16 electrons in a two-dimensional parabolic dot

N = 16 electrons have H = Σ½(pᵢ² + rᵢ²) + ΣV(rᵢⱼ) on ℝ², in oscillator units, with V = 0.25/r for each of 120 pair distances r. The ratio of the oscillator length to the effective Bohr radius is thus 0.25. E is the ground-state energy.

Bounds are rounded outwards (lower ones down, upper ones up), and the constants in the tangent and Onsager bounds in the safe direction. Gaps come from the printed numbers.

Filling shells gives 2 × 1 + 4 × 2 + 6 × 3 + 4 × 4 = 44 for V = 0, of which 43 is internal. Keeping fractions x of the internal kinetic energy and y of the trap leaves 43√(xy).

Tangent: convexity in r² gives 1/r ≥ 3/(2 × 2.55) − r²/(2 × 2.55³). Over 120 pairs that uses 16 × 0.25/2.55³ ≤ 0.24124 of the trap, so E ≥ 1 + 43√0.75876 + 45/2.55, at least 56.10.

Pairs: give them 0.05 of the kinetic energy and 0.29 of the trap, as 0.1p²/16 + 0.29r²/32 + 0.25/r each. Its levels are certified to be at least 0.1693 if even and 0.1704 if odd, and the Young diagram [2⁸] allows the most even pairs, (120 − 48)/2 = 36. So E ≥ 1 + 43√(0.95 × 0.71) + 36 × 0.1693 + 84 × 0.1704 ≥ 56.72. Giving them everything, as Hall and Post do, yields 46.22.

Onsager: centre a countercharge 16 on the centre of mass, ρ = 0, with surface density ∝ √(3.35² − ρ²). In the plane its potential is at least 12π(1 − ρ²/22.445)/3.35, and its self-energy is 76.8π/3.35. Spreading each electron on a sphere of radius 3.35/√48 costs at most √48/3.35. As field energy is positive, ΣV + 0.25069 × ½Σρᵢ² ≥ 0.25 × (108.033 − 33.090) up to rounding, so E ≥ 1 + 43√0.74931 + 18.735, at least 56.95.

From above, average the C(8, 4) determinants of least quanta at internal frequency Ω. By relative quanta q, with 1/r in units of √(πΩ/2):
q | pairs | ⟨1/r⟩ | product
0 | 479/32 | 1 | 14.969
1 | 5469/112 | 1/2 | 24.415
2 | 3159/224 | 1/2 | 7.051
3 | 1635/56 | 3/8 | 10.949
4 | 1255/224 | 3/8 | 2.101
5 | 765/112 | 5/16 | 2.134
6 | 15/32 | 5/16 | 0.146
The sum is 61.765, so the energy is 1 + 21.5(Ω + 1/Ω) + 19.353√Ω, and Ω = 0.82 gives E ≤ 62.38.

Relative to the shift 62.38 − 44, the gaps are 34% for the tangent, 31% for pairs and 30% for Onsager, so 56.95 ≤ E ≤ 62.38.

For other N:
N | free | tangent point | tangent bound | radius | Onsager | Ω | upper
8 | 16 | 2.2 | 19.29 | 3 | 18.90 | 0.85 | 21.01
15 | 40 | 2.5 | 50.74 | 3.3 | 51.34 | 0.82 | 56.32
17 | 48 | 2.6 | 61.54 | 3.4 | 62.68 | 0.81 | 68.56
32 | 122 | 3.05 | 164.51 | 3.85 | 173.66 | 0.78 | 187.05